A renormalized lower bound for the XYZ chain in a field

Each site n ∈ ℤ has a spin ½, with Pauli matrices Xₙ, Yₙ, Zₙ, and

H = Σₙ [XₙXₙ₊₁ + 0.5 YₙYₙ₊₁ + 2 ZₙZₙ₊₁ − Zₙ].

Bound the ground-state energy per site, e, by consistent marginals that a matrix-product tensor compresses.

Bounds are rounded outwards (lower ones down, upper ones up). Gaps come from the printed numbers.

Turning every second spin by π about z makes the summand −XₙXₙ₊₁ − 0.5 YₙYₙ₊₁ + 2 ZₙZₙ₊₁ − Zₙ, and all below is in that frame. Take the matrix-product state with A(↑) = [[9, 6], [−6, −2]] and A(↓) = [[−8, 6], [−6, 4]]. On the entries 11, 12, 22 of a symmetric M, its transfer map M → ΣAMAᵀ is [[145, 12, 72], [−6, −122, 12], [72, −24, 20]], with leading eigenvalue 177.84. Contracting with the left and right fixed points [[0.687, 0.001], [0.001, 0.313]] and [[0.687, −0.001], [−0.001, 0.313]] (shown rounded) gives ⟨XₙXₙ₊₁⟩ = 0.4330, ⟨YₙYₙ₊₁⟩ = 0.3835, ⟨ZₙZₙ₊₁⟩ = −0.7263 and ⟨Zₙ⟩ = 0.0636, so e ≤ −2.1409. Bond dimension χ = 32 gives e ≤ −2.2736. The best product state found has −2.0000, which puts the correlation energy at about 0.2736. Gaps to −2.2736, in brackets below, are fractions of that.

Minimizing the energy over density matrices of a window whose left and right marginals agree gives e ≥ −3.50001 on 2 sites (448%), −2.483 on 3 (77%), −2.463 on 4 (69%), −2.338 on 5 (24%), −2.338 on 6 (24%), −2.301 on 7 (10%) and −2.301 on 8 (10%), the last in 7 s.

Beyond six sites, keep only ω = (1⊗W⊗1)ρ(1⊗W⊗1)ᵀ, of side 4χ², where W sends the inner spins to the product of their matrices: ↑↑ → [[45, 42], [−42, −32]], ↑↓ → [[−108, 78], [60, −44]], ↓↑ → [[−108, −60], [−78, −44]], ↓↓ → [[28, −24], [24, −20]], and so on. If R and L multiply in one more spin's matrix on the right and on the left, the next length's ω′ ⪰ 0 has tr_right ω′ = (1⊗R)ω(1⊗R)ᵀ and tr_left ω′ = (L⊗1)ω(L⊗1)ᵀ. The state is also averaged over the rotation by π about z, which the six-site ρ must respect. The true state meets all these conditions whatever the tensor, so each entry below is a lower bound on e. A column ends when it stalls, closes the gap or reaches a preset length. No bound was obtained with χ = 4.

sites | side of ρ | the tensor above | a χ = 3 tensor with energy −2.194
8 | 256 | −2.301 (10%), 0.08 s | −2.301 (10%), 0.2 s
12 | 4096 | −2.289 (5.6%), 0.1 s | −2.2810 (2.7%), 0.8 s
16 | 65536 | −2.286 (4.5%), 0.2 s | −2.2773 (1.4%), 1 s
24 | 2²⁴ | −2.285 (4.2%), 0.3 s | −2.2762 (0.95%), 3 s
32 | 2³² | −2.285 (4.2%), 0.5 s | −2.2760 (0.88%), 4 s

Compression leaves a gap of 0.0024 at best in this table, 11 times smaller than the 0.0274 of eight full sites. A random χ = 2 tensor gives −2.290 (6.0%) on 12 sites. Altogether −2.2760 ≤ e ≤ −2.2736. The lower bound comes from the table's entry for 32 sites and χ = 3, and the upper from the state with χ = 32, by separate certificates that are not printed.

uncertified mean, in the turned frame | optimum on 32 sites, χ = 3 | a trial state of large χ
XₙXₙ₊₁ | 0.3715 | 0.3610
YₙYₙ₊₁ | 0.3513 | 0.3423
ZₙZₙ₊₁ | −0.8627 | −0.8706
Zₙ | 0.0034 | 0.0004